Bounds from the relative motion of a pair: 4 electrons (3 up, 1 down) in a 3D trap at coupling 5

In the 3D continuum and in oscillator units, 4 electrons (3 up, 1 down) have H = Σ (pᵢ² + rᵢ²)/2 + Σ 5/rᵢⱼ, with six pairs. Bound the lowest energy E.

Final and intermediate bounds are rounded outwards (lower ones down, upper ones up), with their coefficients rounded in the safe direction. Gaps come from the printed bounds.

1. Hall and Post's identity. Σ pᵢ² = ((Σ pᵢ)² + Σ (pᵢ − pⱼ)²)/4, and the same holds for positions. So H is the centre of mass, at 3/2, plus 1/2 of a sum over pairs of h = −∇² + r²/4 + 10/r. Total spin at least 1 makes at least 3·4·2/8 + 1 = 4 of the 6 pairs triplets on average, and those are odd in r. Odd levels lie higher, so that least number is the worst case.

2. The pair. If φu > 0 and Q = r(h − ε)(φu)/φ ≥ 0, then h ≥ ε at that angular momentum, by Barta's inequality. The polynomial u is the series solution of Q = 0, cut off and rounded down.
Even pairs are lowest at ℓ = 0.
ε = 6.0, φ = exp(−0.12r²): Q = −ru″ − (2 − 0.48r²)u′ + (10 − 5.28r + 0.1924r³)u.
Then u = 1 + 5r gives Q ≥ 44.7r − 24r² + 0.192r³ + 0.962r⁴ ≥ r(r − 2.82)²(5.617 + 0.962r), term by term.
ε = 6.15, φ = exp(−0.16r²): Q = −ru″ − (2 − 0.64r²)u′ + (10 − 5.19r + 0.1476r³)u.
Then u = 1 + 5r + 7.4r² gives Q ≥ 0.41r + 51.2r² − 28.8r³ + 0.738r⁴ + 1.09r⁵ ≥ r²(r − 2.751)²(6.7351 + 1.09r), term by term.
ε = 6.33, φ = exp(−0.21r²): Q = −ru″ − (2 − 0.84r²)u′ + (10 − 5.07r + 0.0736r³)u.
Then u = 1 + 5r + 7.48r² + 4.47r³ gives Q ≥ 0.05r + 0.01r² + 19.41r³ − 11.04r⁴ + 0.5505r⁵ + 0.3289r⁶ ≥ r³(r − 2.834)²(2.4147 + 0.3289r), term by term.
Odd pairs are lowest at ℓ = 1.
ε = 6.43, φ = r·exp(−0.165r²): Q = −ru″ − (4 − 0.66r²)u′ + (10 − 4.78r + 0.1411r³)u.
Then u = 1 + 2.5r gives Q ≥ 20.2r − 10.3r² + 0.141r³ + 0.352r⁴ ≥ r(r − 2.993)²(2.2480 + 0.352r), term by term.
ε = 6.58, φ = r·exp(−0.205r²): Q = −ru″ − (4 − 0.82r²)u′ + (10 − 4.53r + 0.0819r³)u.
Then u = 1 + 2.5r + 2.04r² gives Q ≥ 0.07r + 11.12r² − 5.814r³ + 0.2047r⁴ + 0.1670r⁵ ≥ r²(r − 3.023)²(1.2143 + 0.1670r), term by term.
ε = 6.670, φ = r·exp(−0.235r²): Q = −ru″ − (4 − 0.94r²)u′ + (10 − 4.32r + 0.0291r³)u.
Then u = 1 + 2.5r + 2.068r² + 0.6794r³ gives Q ≥ 0.0008r² + 1.7771r³ − 0.94635r⁴ + 0.060178r⁵ + 0.019770r⁶ ≥ r³(r − 3.11)²(0.1831 + 0.019770r), term by term.
The first polynomials give E ≥ 3/2 + 6.0 + 2·6.43 = 20.36, and the last E ≥ 3/2 + 6.33 + 2·6.670 = 21.17.

3. A trial state. Fill the unit oscillator's orbitals, labelled by Cartesian quanta: (0,0,0) (1,0,0) (0,1,0) for spin up; (0,0,0) for spin down. The pair distribution follows from the form factors ⟨a|e^(ik·r)|b⟩, quoted without e^(−x/2), where x = k²/2. Each mode contributes the Laguerre polynomial Lₙ(y) on the diagonal, and the squared modulus (m!/n!)y^(n−m)[Lₘ^(n−m)(y)]² between m < n quanta, with y half the square of that component of k. The squared form factors between different orbitals average to x/3 for (0,0,0)(1,0,0), (0,0,0)(0,1,0); x²/15 for (1,0,0)(0,1,0).
Averaged over directions, the square of the diagonal form factors' sum is 16 − 16x/3 + 8x²/15.
Exchange removes the sum of all squared moduli, 3 + 8x²/15 (spin up) and 1 (spin down).
Halving the rest, Σ⟨e^(ik·rᵢⱼ)⟩ = (6 − 8x/3)e^(−x). By Fourier transformation, xʲe^(−x) adds to ⟨rˢ⟩ the Gaussian's value times (−s/2)(1 − s/2)…(j − 1 − s/2).
In Σ⟨1/rᵢⱼ⟩ the powers of x count as 1, 1/2 times √(2/π), which gives (6 − 4/3)·√(2/π) ≤ 3.7235.
No particle can lose a quantum, so the centre of mass is in its ground state, and the relative motion has the oscillator energy 2 + 9/2 = 13/2, half of it kinetic.

4. The upper bound. Stretching only the relative coordinates by t gives ⟨H⟩ ≤ 3/2 + 13/(4t²) + 13t²/4 + 18.618/t. At t = 1.5, E ≤ 22.67.

Result: 21.17 ≤ E ≤ 22.67. Relative to the trial energy's rise above the free level, 22.67 − 8 = 14.67, the gaps are 15.7% (first polynomial) and 10.2% (last polynomial). The pair's numerical solution, which guided each ε, would raise 21.17 to 21.32 (uncertified).

Second case. 4 electrons (3 up, 1 down) have H = Σ (pᵢ² + rᵢ²)/2 + Σ 15/(2rᵢⱼ), with six pairs.

1. Hall and Post's identity. Σ pᵢ² = ((Σ pᵢ)² + Σ (pᵢ − pⱼ)²)/4, and the same holds for positions. So H is the centre of mass, at 3/2, plus 1/2 of a sum over pairs of h = −∇² + r²/4 + 15/r. Total spin at least 1 makes at least 3·4·2/8 + 1 = 4 of the 6 pairs triplets on average, and those are odd in r.

2. The pair.
Even pairs are lowest at ℓ = 0.
ε = 7.6, φ = exp(−0.1r²): Q = −ru″ − (2 − 0.4r²)u′ + (15 − 7r + 0.21r³)u.
Then u = 1 + 7.5r gives Q ≥ 105r − 49.5r² + 0.21r³ + 1.57r⁴ ≥ r(r − 3.20)²(10.25 + 1.57r), term by term.
ε = 7.92, φ = exp(−0.175r²): Q = −ru″ − (2 − 0.7r²)u′ + (15 − 6.87r + 0.1275r³)u.
Then u = 1 + 7.5r + 17.6r² + 18.1r³ gives Q ≥ 0.03r + 0.525r² + 175.3r³ − 85.39r⁴ + 2.244r⁵ + 2.307r⁶ ≥ r³(r − 3.204)²(17.027 + 2.307r), term by term.
ε = 8.04, φ = exp(−0.21r²): Q = −ru″ − (2 − 0.84r²)u′ + (15 − 6.78r + 0.0736r³)u.
Then u = 1 + 7.5r + 17.6r² + 18.2r³ + 9.16r⁴ gives Q ≥ 0.12r + 1.05r² + 0.1136r³ + 60.42r⁴ − 30.04r⁵ + 1.339r⁶ + 0.6741r⁷ ≥ r⁴(r − 3.25)²(5.720 + 0.6741r), term by term.
Odd pairs are lowest at ℓ = 1.
ε = 7.9, φ = r·exp(−0.115r²): Q = −ru″ − (4 − 0.46r²)u′ + (15 − 6.75r + 0.1971r³)u.
Then u = 1 + 3.7r gives Q ≥ 0.2 + 48.7r − 23.3r² + 0.197r³ + 0.729r⁴ ≥ r(r − 3.176)²(4.8276 + 0.729r), term by term.
ε = 8.13, φ = r·exp(−0.18r²): Q = −ru″ − (4 − 0.72r²)u′ + (15 − 6.33r + 0.1204r³)u.
Then u = 1 + 3.75r + 4.99r² gives Q ≥ 0.02r + 53.81r² − 24.29r³ + 0.4515r⁴ + 0.6007r⁵ ≥ r²(r − 3.43)²(4.572 + 0.6007r), term by term.
ε = 8.22, φ = r·exp(−0.2r²): Q = −ru″ − (4 − 0.8r²)u′ + (15 − 6.22r + 0.09r³)u.
Then u = 1 + 3.75r + 5.00r² + 3.03r³ gives Q ≥ 0.03r + 0.135r² + 22.44r³ − 11.24r⁴ + 0.45r⁵ + 0.2727r⁶ ≥ r³(r − 3.198)²(2.1941 + 0.2727r), term by term.
The first polynomials give E ≥ 3/2 + 7.6 + 2·7.9 = 24.9, and the last E ≥ 3/2 + 8.04 + 2·8.22 = 25.98.

3. A trial state. As in the last case.

4. The upper bound. Stretching only the relative coordinates by t gives ⟨H⟩ ≤ 3/2 + 13/(4t²) + 13t²/4 + 27.927/t. At t = 1.7, E ≤ 28.45.

Result: 25.98 ≤ E ≤ 28.45. Relative to the trial energy's rise above the free level, 28.45 − 8 = 20.45, the gaps are 17.4% (first polynomial) and 12.1% (last polynomial). The pair's numerical solution would raise 25.98 to 26.31 (uncertified).

Third case. 4 electrons (3 up, 1 down) have H = Σ (pᵢ² + rᵢ²)/2 + Σ 10/rᵢⱼ, with six pairs.

1. Hall and Post's identity. Σ pᵢ² = ((Σ pᵢ)² + Σ (pᵢ − pⱼ)²)/4, and the same holds for positions. So H is the centre of mass, at 3/2, plus 1/2 of a sum over pairs of h = −∇² + r²/4 + 20/r. Total spin at least 1 makes at least 3·4·2/8 + 1 = 4 of the 6 pairs triplets on average, and those are odd in r.

2. The pair.
Even pairs are lowest at ℓ = 0.
ε = 9.1, φ = exp(−0.085r²): Q = −ru″ − (2 − 0.34r²)u′ + (20 − 8.59r + 0.2211r³)u.
Then u = 1 + 10r gives Q ≥ 191.4r − 82.5r² + 0.2211r³ + 2.211r⁴ ≥ r(r − 3.494)²(15.671 + 2.211r), term by term.
ε = 9.3, φ = exp(−0.14r²): Q = −ru″ − (2 − 0.56r²)u′ + (20 − 8.46r + 0.1716r³)u.
Then u = 1 + 10r + 31r² + 45r³ gives Q ≥ 5.54r + r² + 672r³ − 304r⁴ + 5.31r⁵ + 7.72r⁶ ≥ r³(r − 3.401)²(57.821 + 7.72r), term by term.
ε = 9.45, φ = exp(−0.18r²): Q = −ru″ − (2 − 0.72r²)u′ + (20 − 8.37r + 0.1204r³)u.
Then u = 1 + 10r + 31r² + 45r³ + 34r⁴ gives Q ≥ 5.63r + 3.5r² + 5.29r³ + 401r⁴ − 183r⁵ + 5.41r⁶ + 4.09r⁷ ≥ r⁴(r − 3.45)²(33.63 + 4.09r), term by term.
Odd pairs are lowest at ℓ = 1.
ε = 9.4, φ = r·exp(−0.12r²): Q = −ru″ − (4 − 0.48r²)u′ + (20 − 8.2r + 0.1924r³)u.
Then u = 1 + 5r gives Q ≥ 91.8r − 38.6r² + 0.192r³ + 0.962r⁴ ≥ r(r − 3.592)²(7.1030 + 0.962r), term by term.
ε = 9.63, φ = r·exp(−0.185r²): Q = −ru″ − (4 − 0.74r²)u′ + (20 − 7.78r + 0.1131r³)u.
Then u = 1 + 5r + 9.2r² + 8.2r³ gives Q ≥ 0.22r + 1.2r² + 106r³ − 45.1r⁴ + 1.04r⁵ + 0.927r⁶ ≥ r³(r − 3.671)²(7.8460 + 0.927r), term by term.
ε = 9.74, φ = r·exp(−0.21r²): Q = −ru″ − (4 − 0.84r²)u′ + (20 − 7.64r + 0.0736r³)u.
Then u = 1 + 5r + 9.236r² + 8.373r³ + 4.017r⁴ gives Q ≥ 0.006r² + 0.01104r³ + 37.838r⁴ − 16.513r⁵ + 0.61625r⁶ + 0.29565r⁷ ≥ r⁴(r − 3.68)²(2.792 + 0.29565r), term by term.
The first polynomials give E ≥ 3/2 + 9.1 + 2·9.4 = 29.4, and the last E ≥ 3/2 + 9.45 + 2·9.74 = 30.43.

3. A trial state. As in the last case.

4. The upper bound. Stretching only the relative coordinates by t gives ⟨H⟩ ≤ 3/2 + 13/(4t²) + 13t²/4 + 37.235/t. At t = 1.84, E ≤ 33.70.

Result: 30.43 ≤ E ≤ 33.70. Relative to the trial energy's rise above the free level, 33.70 − 8 = 25.7, the gaps are 16.7% (first polynomial) and 12.7% (last polynomial). The pair's numerical solution would raise 30.43 to 30.82 (uncertified).